Twelve spin-½ bosons on Haldane's sphere at 2l = 7 with V₀ and V₁ repulsion, total spin 5

N = 12 spin-½ bosons share the 8 orbitals of one Landau level on a sphere, a finite shell with l = 7/2. That is the value 2l = (3/4) N − 2 of the non-Abelian singlet ν = 4/3 state. With n_m the number of pairs of angular momentum 2l − m (spin triplets for even m, singlets otherwise), and Haldane's pseudopotentials V_m as coefficients,
H = n₀ + 0.5 n₁.
Bound the lowest energy E with total spin S = 5.

Bounds are rounded outwards (lower ones down, upper ones up), and the certificate's constant down. Gaps come from the printed numbers, and the shares of the excess are rounded to sum to 100%.

The 8 numbers n_m ≥ 0 sum to 66, of which S(S + 1)/2 + 3N(N − 2)/8 = 60 are triplets. Spread evenly over the pair states they give 26.39, the mean energy of all 204,204 states with S = S_z = 5. The best S = 5 vector in 8,776 occupation states (2 s) gives E ≤ 13.51. Gaps to the upper bound are given as shares of the 12.88 gained below that mean.

Minimizing ⟨H⟩ over mean n_m, under conditions that every state obeys, bounds E from below. The rank-k density multipole has the square G_k = 12 + 2 Σ R_k(m) n_m ≥ 0, where the 6j symbol in R_k(m) = 8(−1)^m{7/2 7/2 7−m; 7/2 7/2 k} makes it a polynomial in x = (7 − m)(8 − m)/31.5 − 1: R₁ = x, R₂ = (63 x² + 2 x − 21)/40. The spin density gives G′_k = 36 + 2 (Σ_triplet − 3 Σ_singlet) R_k n_m ≥ 0.
The G_k with k ≤ 1 leave the bound at the trivial 0.
With G₁ and G₂ alone, the minimum 10.64 has n₀ = 415/39, n₂ = 555/13, n₆ = 20/3 and n₇ = 6, where R₂ ≈ 0.467, −0.524, 0.810, 1.000 and G₁ = G₂ = 0.
With G₁, …, G₃ alone, the minimum 10.98 has n₀ ≈ 10.98, n₂ ≈ 41.37, n₅ = 105/34, n₆ = 130/17 and n₇ = 99/34, where R₃ ≈ 0.212, −0.013, −0.048, −0.619, −1.000 and G₁ = G₂ = G₃ = 0.
Each row gives the bound, and the multipole that its minimum violates most (relative to its constant term), both from unrounded n_m.
conditions | E ≥ | gap | worst multipole | time
G_k, k ≤ 1 | 0.00 | 105% | G₂ = −53 | <1 ms
G_k, k ≤ 2 | 10.64 | 22% | G′₂ = −24 | <1 ms
G_k, k ≤ 3 | 10.98 | 20% | G′₂ = −11 | <1 ms
all G_k, G′_k | 11.05 | 19% | all ≥ 0 | 2 ms

A rounded certificate for the full linear program subtracts
0.313 G₁ + 0.226 G₂ + 0.053 G₃ + 0.007 G′₂ − 0.045 (triplets − 60)
from H, leaving the constant −10.0560 and pair energies ≥ 0.3181. So E ≥ 66·0.3181 − 10.0560 ≥ 10.93. The best trial state's excess of 2.58 over that sits, by unrounded values, in G₂ (30%), G₃ (28%), n₄ (17%), n₁ (12%) and G′₂ (8%), with the other 5% in smaller terms. The unrounded certificate, which isn't printed, proves the stronger 11.05.

In all, 11.05 ≤ E ≤ 13.51, with the lower bound from the unrounded certificate.

The mean n_m at each optimum, and the structure factor from all the unrounded n_m (uncertified):
m | x | spread evenly | linear program | best trial
0 | 0.78 | 25.00 | 11.06 | 12.59
1 | 0.33 | 2.79 | 0 | 1.82
2 | −0.05 | 18.33 | 40.34 | 31.14
3 | −0.37 | 1.93 | 1.96 | 2.26
4 | −0.62 | 11.67 | 0 | 8.96
5 | −0.81 | 1.07 | 0.72 | 1.49
6 | −0.94 | 5.00 | 8.61 | 7.31
7 | −1.00 | 0.21 | 3.32 | 0.44
G_k/12 for k = 1, …, 7, linear program: 0, 0, 0, 5.20, 2.76, 1.76, 1.59.
Best trial: 0.01, 0.28, 1.15, 3.19, 2.69, 1.87, 2.13.

The same conditions, spin by spin:
S | E ≥ | E ≤
0 | 12.35 | 14.21
1 | 12.22 | 14.21
2 | 12.05 | 14.20
3 | 11.79 | 14.18
4 | 11.45 | 13.96
5 | 11.05 | 13.51
6 | 10.97 | 13.01
No spin is excluded for the ground state. A Zeeman term −B S_z forces S = 6 when B > 1.96.